Hydrogen in a lens-shaped cavity and an electric field

Hard paraboloids keep an electron to r + z < 4 and r − z < 4, with H = −½∇² − 1/r + 0.2z, in atomic units. Enclose E, the lowest level with L_z = 0, in the 3D continuum.

Bounds are rounded outwards (lower ones down, upper ones up), as are the least and greatest ratios before they are added. Gaps come from the printed numbers.

The cavity runs from z = −2 to 2, so the free atom gives E ≥ −0.5 − 0.4.

With ξ = r + z, η = r − z and ψ = f(ξ)g(η), r(H − ε)ψ/ψ = α(ξ) + β(η) − 1, where
  αf = −ξf″ − f′ + (0.05ξ² − ½εξ)f,
  βg = −ηg″ − g′ + (−0.05η² − ½εη)g.
For positive f and g that vanish at the wall, min α + min β ≥ 1 proves E ≥ ε, and max α + max β ≤ 1 proves E ≤ ε, since (H − ε)ψ/ψ then has one sign (Barta). Put ξ = 4t in f and η = 4t in g, with derivatives in t from now on. When a quotient's numerator and denominator are expanded in t^j(1 − t)^(n − j), it is a weighted mean of the ratios of their coefficients.

At ε = −0.38:
  αf = −0.25t f″ − 0.25f′ + (0.76t + 0.8t²)f, and a finite α needs f″(1) = −f′(1),
  f = (1 − t)(5 − 6t + 4t² − t³) = 5 − 11t + 10t² − 5t³ + t⁴,
  α = (2.75 − 3.45t + 3.44t² − 1.76t³ + 2.44t⁴ − 0.8t⁵)/(5 − 6t + 4t² − t³),
  with ratios 2.75/5 ≈ 0.5500, 10.3/19 ≈ 0.5421, 17.14/30 ≈ 0.5713, 15.36/25 ≈ 0.6144, 9.19/11 ≈ 0.8355, 2.62/2 ≈ 1.3100.
  βg = −0.25t g″ − 0.25g′ + (0.76t − 0.8t²)g, and a finite β needs g″(1) = −g′(1),
  g = (1 − t)(50 − 42t + 37t² − 24t³ + 9t⁴ − 2t⁵) = 50 − 92t + 79t² − 61t³ + 33t⁴ − 11t⁵ + 2t⁶,
  β = (23 − 18t + 9.33t² + 10.97t³ − 29.84t⁴ + 26.04t⁵ − 8.72t⁶ + 1.6t⁷)/(50 − 42t + 37t² − 24t³ + 9t⁴ − 2t⁵),
  with ratios 23/50 ≈ 0.4600, 143/308 ≈ 0.4643, 384.33/835 ≈ 0.4603, 592.62/1281 ≈ 0.4626, 552.34/1193 ≈ 0.4630, 308.64/671 ≈ 0.4600, 97.37/210 ≈ 0.4637, 14.38/28 ≈ 0.5136.
Since 0.542 + 0.459 > 1, E ≥ −0.38.

At ε = −0.31:
  αf = −0.25t f″ − 0.25f′ + (0.62t + 0.8t²)f,
  f = (1 − t)(11 − 13t + 7t² − t³) = 11 − 24t + 20t² − 8t³ + t⁴,
  α = (6 − 7.18t + 4.74t² − 6.06t³ + 4.98t⁴ − 0.8t⁵)/(11 − 13t + 7t² − t³),
  with ratios 6/11 ≈ 0.54545, 22.82/42 ≈ 0.54333, 36.02/65 ≈ 0.55415, 25.08/52 ≈ 0.48231, 8.36/22 ≈ 0.38000, 1.68/4 ≈ 0.42000.
  βg = −0.25t g″ − 0.25g′ + (0.62t − 0.8t²)g,
  g = (1 − t)(20 − 14t + 11t² − 6t³ + t⁴) = 20 − 34t + 25t² − 17t³ + 7t⁴ − t⁵,
  β = (8.5 − 4.1t − 2.93t² + 11.77t³ − 12.52t⁴ + 5.42t⁵ − 0.8t⁶)/(20 − 14t + 11t² − 6t³ + t⁴),
  with ratios 8.5/20 ≈ 0.42500, 46.9/106 ≈ 0.44245, 104.07/241 ≈ 0.43183, 129.05/298 ≈ 0.43305, 91.71/209 ≈ 0.43880, 34.47/78 ≈ 0.44192, 5.34/12 ≈ 0.44500.
Since 0.5542 + 0.4450 < 1, E ≤ −0.31.

Polynomials fitted to flatten α and β do better, and are checked exactly. Numerical solutions guide the fits and each ε. The ranges are taken at ε ≈ E, and gaps are relative to the free level's binding 1/2. Degree 2 gave no enclosure.
degree | range of α | range of β | lower | upper | relative gap | seconds
3 | 0.13 | 0.20 | −0.88 | −0.11 | 1.5 | 0.2
4 | 0.031 | 0.036 | −0.43 | −0.30 | 0.26 | 0.2
6 | 5.2e-4 | 9.9e-4 | −0.3477 | −0.3456 | 0.0042 | 0.1
8 | 4.4e-6 | 9.4e-6 | −0.346625 | −0.346606 | 3.8e-5 | 0.2
11 | 1.7e-9 | 7.6e-9 | −0.346615211 | −0.346615197 | 2.8e-8 | 0.2
α and β approach the separation constants 0.5521 and 0.4479 (uncertified).

Varying the coefficient of z:
coefficient of z | lower | upper
−0.2 | −0.34662 | −0.34661
0 | −0.33745 | −0.33744
0.2 | −0.34662 | −0.34661
0.4 | −0.37400 | −0.37399
E is concave in that coefficient, so at 0.2 the chords give −0.137 ≤ ⟨z⟩ ≤ −0.045.